A particle in a polyiamond of 21 triangles

·· ·· ▼A ▲B ▼C ▲D ··
·· ·· ▲E ▼F ▲G ▼H ▲I
·· ▲J ▼K ▲L ▼M ▲N ▼O
▲P ▼Q ▲R ▼S ▲T ▼U ··

These equilateral triangles of side 1 are joined along their common edges. Bound the lowest eigenvalue λ₁ of the continuum −∇² with hard walls. How fast do the bounds converge?

Bounds are rounded outwards (lower ones down, upper ones up), and the tabulated levels μ are rounded down. Gaps and errors come from the printed numbers.

The area is 21√3/4, so Faber–Krahn gives λ₁ ≥ 1.998. Along the three lattice directions, chord lengths ℓ are at most (4, 4, 3) in F, G and M; (4, 3, 3) in E, H, K, L, N, S and U; (3, 3, 3) in I, O and T. Each chord costs at least π²/ℓ², |∇ψ|² is 2/3 of the three squared derivatives' sum, and no triangle, listed or not, has a smaller Σ1/ℓ² than the first, so λ₁ ≥ (2π²/3)(1/16 + 1/16 + 1/9) ≥ 1.553.

Crouzeix–Raviart functions are linear on each triangle and match only at edge midpoints. Their lowest level μ obeys μu = 16u − 4s, where s sums u over the other edges of an edge's two triangles. By Collatz–Wielandt, the largest s/u for any positive u on the 25 inner edges bounds μ from below:

edge | u | s | s/u ≤
AB | 25 | 29 + 55 = 84 | 3.360
BC | 29 | 25 + 55 + 20 = 100 | 3.449
BF | 55 | 25 + 29 + 54 + 81 = 189 | 3.437
CD | 20 | 29 + 39 = 68 | 3.400
DH | 39 | 20 + 74 + 40 = 134 | 3.436
EF | 54 | 55 + 50 + 81 = 186 | 3.445
EK | 50 | 54 + 43 + 75 = 172 | 3.440
FG | 81 | 55 + 54 + 74 + 95 = 278 | 3.433
GH | 74 | 39 + 81 + 95 + 40 = 255 | 3.446
GM | 95 | 81 + 74 + 93 + 79 = 327 | 3.443
HI | 40 | 39 + 74 + 24 = 137 | 3.425
IO | 24 | 40 + 42 = 82 | 3.417
JK | 43 | 50 + 23 + 75 = 148 | 3.442
JQ | 23 | 43 + 14 + 22 = 79 | 3.435
KL | 75 | 50 + 43 + 93 + 72 = 258 | 3.440
LM | 93 | 95 + 75 + 72 + 79 = 321 | 3.452
LS | 72 | 75 + 93 + 39 + 40 = 247 | 3.431
MN | 79 | 95 + 93 + 42 + 42 = 272 | 3.444
NO | 42 | 24 + 79 + 42 = 145 | 3.453
NU | 42 | 79 + 42 + 24 = 145 | 3.453
PQ | 14 | 23 + 22 = 45 | 3.215
QR | 22 | 23 + 14 + 39 = 76 | 3.455
RS | 39 | 72 + 22 + 40 = 134 | 3.436
ST | 40 | 72 + 39 + 24 = 135 | 3.375
TU | 24 | 42 + 40 = 82 | 3.417

So μ ≥ 16 − 4×38/11 = 24/11, from QR. Liu's bound 1/λ₁ ≤ 1/μ + (0.1893h)² allows for what such functions miss on triangles of side h. With h = 1 it gives λ₁ ≥ 2.023. From above, take a continuous piecewise linear ψ with these values on the lattice with h = 1/2, where dots lie on the wall:

         ·   ·   ·   ·   ·
           ·   3   6   5   ·
             ·   9  12   8   ·
           ·  11  17  16   9   ·
         ·  10  18  20  15   6   ·
       ·   8  16  20  17   9   ·
     ·   5  11  15  15   9   ·
   ·   2   5   8   9   6   ·
 ·   ·   ·   ·   ·   ·   ·

With Σψ² = 4168 and Σψψ′ = 10703 over neighbouring pairs, λ₁ ≤ 32(12504 − 10703)/(12504 + 10703) ≤ 2.484. On finer meshes, the same two methods give:

h | edges | μ | lower | upper | gap/upper | time
1/2 | 113 | 2.33463 | 2.2868 | 2.4760 | 7.6% | 10 ms
1/4 | 478 | 2.36292 | 2.35048 | 2.40227 | 2.2% | 20 ms
1/8 | 1964 | 2.371497 | 2.36835 | 2.38259 | 0.60% | 50 ms
1/16 | 7960 | 2.374064 | 2.373275 | 2.377253 | 0.17% | 0.3 s (also bounding λ₂ to λ₅)

Given λ₂ ≥ 4.91 from the last mesh, Lehmann–Goerisch with 1029 quartic functions narrows this to 2.3751975 ≤ λ₁ ≤ 2.3752036.

Against λ₁ ≈ 2.375201, halving h divides the lower bound's error by 3.58, 3.61 and 3.56 in turn, and the upper bound's by 3.72, 3.66 and 3.60. The widest corner is 240°, where ψ grows as r^(3/4), so the factor should tend to 2^(3/2) = 2.83 rather than 4.